Two-sided bounds on the π ionization energies of chlorobenzene

Chlorobenzene, C₆H₅Cl, is the planar ring C(Cl)–CH–CH–CH–CH–CH, numbered 1 to 6 in that order, with Cl7 on C1. The ring atoms lie on a circle in the yz plane, with z pointing from its centre to C1 and numbers increasing from +z towards +y, and outside bonds are radial. Its bonds, and their symmetric copies, are C1–C2 = 1.40, C2–C3 = 1.40, C3–C4 = 1.40, C1–Cl7 = 1.75 and C–H = 1.09 Å. Ĥ is the Coulomb Hamiltonian of 8 π electrons (50 more are frozen) in 7 orbitals: π₁² π₂² π₃² π₄² of Hartree–Fock (RHF) in cc-pVDZ, and the 3 virtual π combinations closest to the STO-3G space. Its rounded integrals define a finite-basis problem, not the continuum one. Energies are in eV, with totals counted from E(RHF) = −689.641 Eh. The Fock levels are π₁ −14.70 (26% each on C1 and Cl7), π₂ −12.71 (58% on Cl7), π₃ −9.51, π₄ −9.12 (29% on C4), π₅ 5.95, π₆ 6.09 and π₇ 12.12. Percentages are uncertified weights of orbitals on atoms and, below, of vectors in excitations i → a of the RHF determinant (only the largest are listed).

ψ is the lowest of 260 ¹A₁ states (in C₂v). Bound the vertical ionization energies I₁ ≤ I₂ ≤ …, counted within each symmetry, to ²B₁ and ²A₂ states of C₆H₅Cl⁺ in the same orbitals, with trial spaces of up to n + 1 holes and n particles (1h, 2h1p, …) and sharp floors under higher levels. Bounds are rounded outwards. Widths are taken from the printed bounds; other table entries, intermediate steps and diagnostics use unrounded values.

As exceptions, the intervals for I + ε and comparisons between bounds come from the printed numbers. In the tables, the Ritz value θ₁ is an upper bound, and so is rounded up.

A converged Temple bound fixes ψ's energy at −1.8294. Counted from there, Ritz values θ_j are upper bounds on I_j. Let W be the Gram matrix of their residuals, with W₁₁ = σ₁². Let β_m be level m + 1, rounded down after an untimed diagonalization and proved by a Cholesky factorization, so that I_(m+1) ≥ β_m. If θ_m < β_m, the eigenvalues of the m×m matrix θ_j δ_jk − W_jk/√((β_m − θ_j)(β_m − θ_k)) are lower bounds on I₁ to I_m (Lehmann; Temple for m = 1).

²B₁ has 404 states, beginning with 91% π₄ hole, 79% π₂ hole, 71% π₁ hole and 49% π₄² → π₅, and β₁ = 12.08, β₂ = 13.67 and β₃ = 15.33. The bare π₄ hole has θ = 9.119 + 1.829, and 28% of its variance is from 2h1p terms; its largest part is 14% π₃² π₄ → π₆². At 3h2p, θ₁ = 9.248, θ₂ = 12.195, W₁₁ = 2.635, W₂₂ = 3.810 and |W₁₂| = 0.4454. Temple gives I₁ ≥ 9.248 − 2.635/(12.08 − 9.248) ≈ 8.31. For m = 2 the diagonal is 9.248 − 2.635/4.422 = 8.65 and 12.195 − 3.810/1.475 = 9.61, and the coupling 0.4454/√(4.422×1.475) = 0.174, so I₁ ≥ 8.62 and I₂ ≥ 9.64.
space | size | ms | θ₁ | σ₁ | I₁ ≥ (m = 1) | I₁ ≥ (m = 2) | I₁ ≥ (m = 3) | I₂ without β₁ | I₃ without β₂
1h | 3 | 1 | 10.95 | 5.93 | −20.13 | – | – | ≤ 14.54 | ≤ 16.53
2h1p | 29 | 0.9 | 10.28 | 4.96 | −3.34 | −137 | −232 | [3.08, 13.49] | [5.51, 15.21]
3h2p | 127 | 2 | 9.25 | 1.62 | 8.31 | 8.62 | 8.79 | [10.64, 12.20] | [11.25, 13.81]
4h3p | 277 | 8 | 9.21 | 1.01 | 8.84 | 8.95 | 9.02 | [11.44, 12.14] | [12.64, 13.73]
5h4p | 375 | 9 | 9.1801 | 0.122 | 9.1749 | 9.1767 | 9.1776 | [12.0804, 12.0904] | [13.649, 13.679]
6h5p | 401 | 10 | 9.1799 | 0.0741 | 9.1780 | 9.1786 | 9.1790 | [12.0844, 12.0902] | [13.662, 13.679]
At 6h5p, m = 3 is 2.1 times as tight as Temple.

²A₂ has 380 states, beginning with 91% π₃ hole, 47% π₃ π₄ → π₅, 34% π₄² → π₆ and 37% π₃ π₄ → π₅, and β₁ = 15.87, β₂ = 16.69 and β₃ = 17.76. The bare π₃ hole has θ = 9.508 + 1.829, and 30% of its variance is from 2h1p terms; its largest part is 11% π₃ π₄² → π₅². At 2h1p, Temple gives I₁ ≥ 10.595 − 4.821²/(15.87 − 10.595) ≈ 6.18.
space | size | ms | θ₁ | σ₁ | I₁ ≥ (m = 1) | I₁ ≥ (m = 2) | I₁ ≥ (m = 3)
1h | 1 | 0.6 | 11.34 | 5.82 | 3.86 | – | –
2h1p | 23 | 1 | 10.60 | 4.82 | 6.18 | – | –
3h2p | 117 | 3 | 9.65 | 1.55 | 9.25 | −32.01 | −8.36
4h3p | 263 | 6 | 9.597 | 0.866 | 9.476 | 9.490 | 9.504
5h4p | 357 | 8 | 9.5806 | 0.0589 | 9.5800 | 9.5801 | 9.5801
At 4h3p, m = 3 is 1.3 times as tight as Temple. At 3h2p, m = 2 is 100 times looser than Temple.

The best bounds, including those from β, compare with Koopmans' theorem (ε is the Fock level, as rounded) as follows, for the distinct tabulated levels enclosed to within 2 eV:
state | largest part | I | width/I | Koopmans' −ε | I + ε
1 ²B₁ | 91% π₄ hole | [9.1790, 9.1799] | 0.0098% | 9.12 | [0.0590, 0.0599]
1 ²A₂ | 91% π₃ hole | [9.5801, 9.5806] | 0.0052% | 9.51 | [0.0701, 0.0706]
2 ²B₁ | 79% π₂ hole | [12.0844, 12.0902] | 0.048% | 12.71 | [−0.6256, −0.6198]
3 ²B₁ | 71% π₁ hole | [13.67, 13.679] | 0.066% | 14.70 | [−1.030, −1.021]